Lower bounds from spin-reflection positivity for an acyclic C₉H₁₁ radical in the Pariser–Parr–Pople model

The molecule is C₉H₁₁, with the SMILES [CH2]C(=C)C=CC=CC=C. Its nine carbons, numbered in that order, have one π orbital each, and the eight bonds are 1–2–3, 4–5–6–7–8–9 and 2–4. The Hamiltonian is H = −t Σ hᵢⱼ + U Σ nᵢ↑nᵢ↓ + Σ Vᵢⱼ(nᵢ − 1)(nⱼ − 1), where hᵢⱼ = Σσ (c†ᵢσ cⱼσ + h.c.) hops along a bond. Here t = 2.4 eV and U = 11.13 eV. The geometry is idealized as flat, with bonds of 1.4 Å and 120° angles; 1–2–4–5, 2–4–5–6, 4–5–6–7, 5–6–7–8 and 6–7–8–9 are trans. The last sum has each pair of atoms once. At r Å apart, Vᵢⱼ is the Mataga–Nishimoto form U/(1 + Ur/14.4) rounded to 0.01 eV, which at the shortest distances gives 5.35 eV at 1.40 Å, 3.87 eV at 2.425 Å and 3.52 eV at 2.80 Å.

E(M) is the lowest energy of this finite lattice model with nine π electrons and Sᶻ = M, that is, with total spin at least M. We certify these energies and the spin gap.

Bounds are rounded outwards (lower ones down, upper ones up), unless marked ≈. Differences and percentages come from the printed numbers, and errors marked < are rounded up.

Atoms 1, 3, 4, 6 and 8 form one sublattice, against four in the other, and we start from half the difference, M = 1/2. Exchange particles and holes for the down spins, with a sign on one sublattice. A state becomes a 126×126 matrix W, indexed by the occupations a of five up electrons and b of five down holes. H acts as L(W) = TW + WT + D∘W, where T is the spinless hopping, ∘ multiplies entries, and D(a, b) = ½Σᵢⱼ Vᵢⱼ(aᵢ − bᵢ)(aⱼ − bⱼ) with Vᵢᵢ = 11.13 eV. Moving one electron from atom 1 to 2 costs D = 11.13 − 5.35 = 5.78 eV. The matrix V has no eigenvalue below 4.78 eV, so the cross term −a·Vb is minus a Gram matrix.

Replacing a Hermitian W by |W| can't raise that term and changes no other, so some lowest state has W₀ ⪰ 0 (Lieb). If W ≻ 0 and L(W) ⪰ eW, then E(1/2) tr(W₀W) = tr(W₀L(W)) ≥ e tr(W₀W). This matrix form of Barta's bound needs only 126×126 factorizations for 15,876 amplitudes. The Hückel levels are ±4.708, ±3.991, ±2.667, ±0.936 and 0 eV. W = 1 has L(W) = 2T, so the lowest five give e ≈ 2×(−12.302) = −24.604 eV. The best determinant found gives −12.99263 eV and a converged Lanczos vector −14.63496 eV. Errors below are measured from the latter, as shares of the correlation energy between the two, 1.64233 eV.

The matrix exp(−βT) is a projected spin-density-wave state, and multiplying its entries by exp(−gD), a Jastrow factor, keeps it positive (β and g are in 1/eV). With tr W² = 1 and δ = 10⁻⁷ added to the diagonal, the largest e and the Rayleigh quotient bracket E(1/2) (a dash is below −100):

β | g = 0 | g = 0.02 | g = 0.05 | g = 0.07 | g = 0.1
0.15 | [−17.7, −10.7] | [−18.2, −10.0] | [−18.9, −9.0] | [−19.4, −8.3] | [−20.0, −7.2]
0.3 | [−47, −13.3] | [−20.1, −13.3] | [−16.3, −12.9] | [−16.8, −12.4] | [−17.6, −11.4]
0.4 | [–, −13.4] | [−45, −13.74] | [−16.1, −13.79] | [−15.9, −13.5] | [−16.6, −12.8]
0.7 | [–, −12.5] | [–, −13.3] | [−31, −14.12] | [−19.5, −14.30] | [−16.4, −14.14]
1.5 | [–, −11.7] | [–, −12.7] | [−55, −13.75] | [−40, −14.15] | [−31, −14.29]
3 | [–, −11.4] | [–, −12.4] | [−76, −13.5] | [−55, −14.02] | [−39, −14.22]

The best lower bound here, at β = 0.4 and g = 0.07, errs by 77%, and the best upper bound, at β = 0.7 and g = 0.07, by 20%. Lanczos vectors grown from W = 1 needn't be positive, so δ is tuned for their lower bounds.

steps | least eigenvalue of W | δ | E(1/2) ≥ | error | E(1/2) ≤ | error
4 | −0.03 | 0.1 | −17.49 | 174% | −12.805 | 111%
8 | −0.008 | 0.1 | −16.51 | 114% | −14.372 | 16%
12 | −0.007 | 0.1 | −18.01 | 206% | −14.585 | 3.0%
16 | −0.001 | 0.01 | −17.90 | 199% | −14.6301 | 0.30%
24 | −10⁻⁴ | 0.001 | −15.05 | 25% | −14.63483 | 0.0079%
32 | −8×10⁻⁶ | 10⁻⁴ | −14.75 | 7.0% | −14.63496 | <0.0007%

After 89 Lanczos steps, W's eigenvalues begin 0.848, 0.315, 0.212, 0.207 and 0.161. With δ = 10⁻⁹ it proves −14.63497 ≤ E(1/2) ≤ −14.63496 eV, in 0.2 s. Other sectors go the same way.

M | size of W | free electrons | E(M) ≥ | E(M) ≤ | E(M) − E(M − 1)
1/2 | 126 | −24.604 | −14.6350 | −14.6349 | –
3/2 | 84 | −22.732 | −13.5780 | −13.5779 | [1.0569, 1.0571]
5/2 | 36 | −17.398 | −10.2350 | −10.2349 | [3.3429, 3.3431]
7/2 | 9 | −9.416 | −5.4658 | −5.4657 | [4.7691, 4.7693]
9/2 | 1 | 0.000 | 0.0000 | 0.0000 | [5.4657, 5.4658]

So the ground state is a doublet, and the lowest state of higher spin is 1.0569 to 1.0571 eV above it, against 1.872 eV for free electrons.